The Ising ferromagnet in a field on a three-dimensional net with coordination 3, 4, 5 and 6, from its Lee–Yang zeros

The infinite net has sites A to E in each cell (r₁,r₂,r₃). The bonds are A–B(−1,0,0), A–C, A–C(0,−1,0), A–C(0,0,−1), B–E, B–E(0,0,−1), C–D, C–D(0,1,0), C–D(0,1,−1), D–E, D–E(0,−1,0), D–E(0,0,−1) and their translates, where a bare letter means cell 0. Relative to all spins up, each bond of unlike spins has weight u = e^(−2βJ) = 3/4, and each down spin z = e^(−2βh) = 1/2. Bound p = lim (ln Z)/N per site.

Bounds are rounded outwards (lower ones down, upper ones up), and the table's gaps come from the printed numbers.

By Lee and Yang all zeros lie at z = e^(iθ), so p is the mean of g(x) = ½ ln(1/4 + (1/2)x) over x = 2 − 2cos θ in [0, 4], and g's derivatives alternate in sign. The cluster expansion p = Σ bₖzᵏ gives cₖ = ⟨cos kθ⟩ = −k bₖ, and then ⟨x⟩ = 2 − 2c₁, ⟨x²⟩ = 6 − 8c₁ + 2c₂, and so on.

A cell has one site of coordination 3, one site of coordination 4, one site of coordination 5 and two sites of coordination 6, twelve bonds, no triangles and seven four-rings. Expanding the density of down spins on Weitz's tree of self-avoiding walks gives, per cell of five sites:
5b₁ = u³ + u⁴ + u⁵ + 2u⁶, so c₁ ≈ −0.2663
5b₂ = u⁵ + (3/2)u⁶ − u⁷ + (1/2)u⁸ + 3u⁹ − (1/2)u¹⁰ − 3u¹¹ − 4u¹², so c₂ ≈ −0.1458
5b₃ = u⁷ + u⁸ − (2/3)u⁹ + 6u¹⁰ − 6u¹¹ − (11/3)u¹² + 18u¹³ − 18u¹⁴ − (80/3)u¹⁵ + 3u¹⁶ + 15u¹⁷ + (38/3)u¹⁸, so c₃ ≈ −0.06999
5b₄ = 2u⁹ − (1/2)u¹⁰ + 2u¹¹ + (19/4)u¹² − 4u¹³ + (47/2)u¹⁴ − 17u¹⁵ − (251/4)u¹⁶ + 36u¹⁷ − (111/2)u¹⁸ − 98u¹⁹ + (647/4)u²⁰ + 158u²¹ − (47/2)u²² − 79u²³ − 49u²⁴, so c₄ ≈ −0.04787
5b₅ = 2u¹¹ + 3u¹² + u¹³ + 2u¹⁴ + (91/5)u¹⁵ + 81u¹⁶ − 27u¹⁷ − 299u¹⁸ − 144u¹⁹ + (871/5)u²⁰ + 129u²¹ − 100u²² + 100u²³ + 1021u²⁴ + (2046/5)u²⁵ − 1287u²⁶ − 920u²⁷ + 193u²⁸ + 432u²⁹ + (1062/5)u³⁰, so c₅ ≈ −0.02971
The next cₖ are about −0.0109, 0.00991, 0.0192, 0.0247.

For k = 0, 1, …, the moments mₖ = ⟨xᵏ⟩ begin 1, 12967/5120, then about 7.83884, 26.3795, 92.6851, 334.255. The means of (4 − x)xᵏ begin 7513/5120, then about 2.29163, 4.97589, 12.8328, 36.4850. These means, and the rules and series below, use the unrounded cₖ.

A Gauss, Radau or Lobatto rule replaces the spectrum by a few weighted nodes with the same moments up to order K, fixing none, one or both ends of x's range as nodes. The others are the roots of a polynomial that is orthogonal under the weight which vanishes at those ends. The rule integrates a Hermite interpolant of g, whose remainder has one sign, so rules with a node at 0 give lower bounds and the others upper bounds.
K = 1: Lobatto gives 0.36685 g(0) + 0.63315 g(4) ≈ −0.2543 + 0.2567, so p ≥ 0.002.
   Gauss gives g(2.533), so p ≤ 0.209.
K = 2: Radau gives 0.18175 g(0) + 0.81825 g(3.095) ≈ −0.1260 + 0.2399, so p ≥ 0.113.
   Radau gives 0.60181 g(1.5617) + 0.3982 g(4) ≈ 0.0091 + 0.1615, so p ≤ 0.171.
K = 3: Lobatto gives 0.1030 g(0) + 0.5771 g(2.171) + 0.3199 g(4) ≈ −0.0714 + 0.0835 + 0.1297, so p ≥ 0.141.
   Gauss, from the roots of x² − 4.58112x + 3.76338, gives 0.400625 g(1.07266) + 0.59937 g(3.5085) ≈ −0.0482 + 0.2084, so p ≤ 0.161.
K = 4: Radau, from the roots of x² − 5.213x + 5.720, gives 0.06216 g(0) + 0.4264 g(1.570) + 0.5114 g(3.643) ≈ −0.0431 + 0.0073 + 0.1862, so p ≥ 0.1504.
   Radau, from the roots of x² − 3.6233x + 2.2676, gives 0.2866 g(0.8044) + 0.4670 g(2.819) + 0.2464 g(4) ≈ −0.0612 + 0.1183 + 0.0999, so p ≤ 0.1570.

Gaps are relative to the last row's midpoint, p ≈ 0.155.
K | p ≥ | p ≤ | gap/p
5 | 0.1534 | 0.1559 | 1.6%
6 | 0.15456 | 0.15546 | 0.58%
7 | 0.15497 | 0.15532 | 0.23%
8 | 0.15512 | 0.15527 | 0.097%
9 | 0.155190 | 0.155243 | 0.034%
These rules and 9 exact moments took 10 s. The cluster expansion begins with about 0.13315 + 0.018227 + 0.0029161 + 0.00074804 ≈ 0.1550. Over a range of z, K = 8 gives:
z | p ≥ | p ≤
1/10 | 0.027384 | 0.027385
1/4 | 0.071550 | 0.071552
1/2 | 0.15512 | 0.15527
3/4 | 0.2528 | 0.2557
9/10 | 0.314 | 0.325

The magnetization is M = ⟨(3/4)/(1/4 + (1/2)x)⟩. That function's derivatives have the opposite signs, so the K = 9 rules swap sides and give 0.63538 ≤ M ≤ 0.63630. Using only |cₖ| ≤ 1 beyond order 9 would leave a gap of 0.00036 in p, 6.8 times the one in the row K = 9.